Three lower bounds compared for a Hulthén potential with exponential terms

(a) A particle in three dimensions has H = −∇² + V with V = −2/(e^r − 1) − 10e^(−r) (ħ²/2m = 1). E₀ is its lowest energy. Bound E₀ by a solvable potential, by a factorization and by Temple's inequality.
(b) As in (a), with V = −4/(e^r − 1) − 10e^(−r).

Bounds are rounded outwards (lower ones down, upper ones up), and energy variances are rounded up. Gaps, percentages and ratios of misses come from the rounded numbers as printed.

(a) The ground state has no node, so work among s states. On u = rψ, with u(0) = 0, H acts as −u″ + Vu. Put z = 1 − e^(−r) ∈ (0, 1), so that z′ = 1 − z and V = −2/z − 8 + 10z.

The Hulthén potential V₀ = −4/z has levels eₙ = −(4 + (n + 1)²)²/(2n + 2)² while (n + 1)² < 4, and a continuum from −4. Since
  z(V − V₀ − 8/9) = 2 − 80z/9 + 10z² = 10(z − 4/9)² + 2/81 ≥ 0
min–max gives E₀ ≥ −25/4 + 8/9 = −193/36.

For real W(r), integrating ‖u′ + Wu‖² by parts gives H = A†A + U, with A = d/dr + W and U = V + W′ − W² (it is enough to treat u that vanish near r = 0). As A†A ≥ 0, E₀ ≥ inf U, and a number lies under U if the difference can be written with no negative term. With W = a/z + b + kz, U = −(a² + a)/z² + (−2ab + a − 2)/z − 2ak − b² + k − 8 + (−2bk − k + 10)z − k²z², and inf U is largest near a = −1.00, b = 1.65 and k = 1.46. For W = −1/z + 5/3 + 43z/30,
  W′ = 1/z² − 1/z + 43/30 − 43z/30 and W² = 1/z² − 10/(3z) − 4/45 + 43z/9 + 1849z²/900
  U = 1/(3z) − 583/90 + 341z/90 − 1849z²/900
  z(U + 447/100) = 1/3 − 1807z/900 + 341z²/90 − 1849z³/900 = (z − 2/5)²(24907/12000 − 1849z/900) + (279/4000)(z − 2/15)² ≥ 0
so E₀ ≥ −447/100 = −4.47.

Let E₁ be the bottom of the rest of the spectrum in this sector. The Hulthén potential V₀ = −7/z has levels eₙ = −(7 + (n + 1)²)²/(2n + 2)² while (n + 1)² < 7, and a continuum from −7. Since
  z(V − V₀ − 49/8) = 5 − 113z/8 + 10z² = 10(z − 113/160)² + 31/2560 ≥ 0
min–max gives E₁ ≥ −121/16 + 49/8 = −23/16 > −3/2. If E₁ ≥ ρ, then (H − E₀)(H − ρ) ≥ 0, so a state of mean energy η < ρ and variance σ² gives Temple's bounds η − σ²/(ρ − η) ≤ E₀ ≤ η.

For u = (1 + 7z/6)φ with φ = z e^(−5r/3), (H + 4)u = (4/3 − 559z/54 + 35z²/3)φ. Averaging over the normalized φ², ⟨zⁿ⁺¹⟩/⟨zⁿ⟩ = 3(n + 3)/(3n + 19), so ⟨z⟩ = 9/19, ⟨z²⟩ = 54/209, ⟨z³⟩ = 162/1045 and ⟨z⁴⟩ = 729/7315. Then
  ‖u‖² = ⟨1 + 7z/3 + 49z²/36⟩ = 1 + 21/19 + 147/418 = 1027/418
  (u, (H + 4)u) = ⟨4/3 − 475z/54 − 133z²/324 + 245z³/18⟩ = 4/3 − 25/6 − 7/66 + 441/209 = −520/627
  ‖(H + 4)u‖² = ⟨16/9 − 2236z/81 + 403201z²/2916 − 19565z³/81 + 1225z⁴/9⟩ = 16/9 − 2236/171 + 403201/11286 − 7826/209 + 2835/209 = 325/594
so η = −4 + (−520/627)/(1027/418) = −1028/237 and σ² = (325/594)/(1027/418) − (80/237)² < 0.109. Thus E₀ ≥ −1028/237 − 0.109/(−3/2 + 1028/237) > −4.376.

So −4.376 ≤ E₀ ≤ −4.337, a gap of 0.90% of the binding energy. Numerically (uncertified) E₀ ≈ −4.3575. On the same scale the lower bounds −5.362, −4.470 and −4.376 miss it by 23%, 2.6% and 0.42%, and the upper by 0.47%. Here Temple's inequality comes 0.1125/0.0185 ≈ 6.1 times closer than the factorization.

(b) Put z = 1 − e^(−r) ∈ (0, 1), so that z′ = 1 − z and V = −4/z − 6 + 10z.

The Hulthén potential V₀ = −5/z has levels eₙ = −(5 + (n + 1)²)²/(2n + 2)² while (n + 1)² < 5, and a continuum from −5. Since
  z(V − V₀ − 1/4) = 1 − 25z/4 + 10z² = 10(z − 5/16)² + 3/128 ≥ 0
min–max gives E₀ ≥ −9 + 1/4 = −35/4.

With W = a/z + b + kz, U = −(a² + a)/z² + (−2ab + a − 4)/z − 2ak − b² + k − 6 + (−2bk − k + 10)z − k²z², and inf U is largest near a = −1.00, b = 2.57 and k = 1.24. For W = −1/z + 51/20 + 5z/4,
  W′ = 1/z² − 1/z + 5/4 − 5z/4 and W² = 1/z² − 51/(10z) + 1601/400 + 51z/8 + 25z²/16
  U = 1/(10z) − 3501/400 + 19z/8 − 25z²/16
  z(U + 393/50) = 1/10 − 357z/400 + 19z²/8 − 25z³/16 = (z − 1/4)²(51/32 − 25z/16) + 1/2560 + 13z/6400 ≥ 0
so E₀ ≥ −393/50 = −7.86.

The Hulthén potential V₀ = −9/z has levels eₙ = −(9 + (n + 1)²)²/(2n + 2)² while (n + 1)² < 9, and a continuum from −9. Since
  z(V − V₀ − 8) = 5 − 14z + 10z² = 10(z − 7/10)² + 1/10 ≥ 0
min–max gives E₁ ≥ −169/16 + 8 = −41/16 > −8/3.

For u = (1 + z)φ with φ = z e^(−5r/2), (H + 8)u = (7/4 − 33z/4 + 10z²)φ. Averaging over the normalized φ², ⟨zⁿ⁺¹⟩/⟨zⁿ⟩ = (n + 3)/(n + 8), so ⟨z⟩ = 3/8, ⟨z²⟩ = 1/6, ⟨z³⟩ = 1/12 and ⟨z⁴⟩ = 1/22. Then
  ‖u‖² = ⟨1 + 2z + z²⟩ = 1 + 3/4 + 1/6 = 23/12
  (u, (H + 8)u) = ⟨7/4 − 13z/2 + 7z²/4 + 10z³⟩ = 7/4 − 39/16 + 7/24 + 5/6 = 7/16
  ‖(H + 8)u‖² = ⟨49/16 − 231z/8 + 1649z²/16 − 165z³ + 100z⁴⟩ = 49/16 − 693/64 + 1649/96 − 55/4 + 50/11 = 437/2112
so η = −8 + (7/16)/(23/12) = −715/92 and σ² = (437/2112)/(23/12) − (21/92)² = 325/5819. Thus E₀ ≥ −715/92 − (325/5819)/(−8/3 + 715/92) > −7.7827.

So −7.7827 ≤ E₀ ≤ −7.7717, a gap of 0.14% of the binding energy. Numerically (uncertified) E₀ ≈ −7.77439. On the same scale the lower bounds −8.7500, −7.8600 and −7.7827 miss it by 13%, 1.1% and 0.11%, and the upper by 0.035%. Here Temple's inequality comes 0.08561/0.00831 ≈ 10 times closer than the factorization.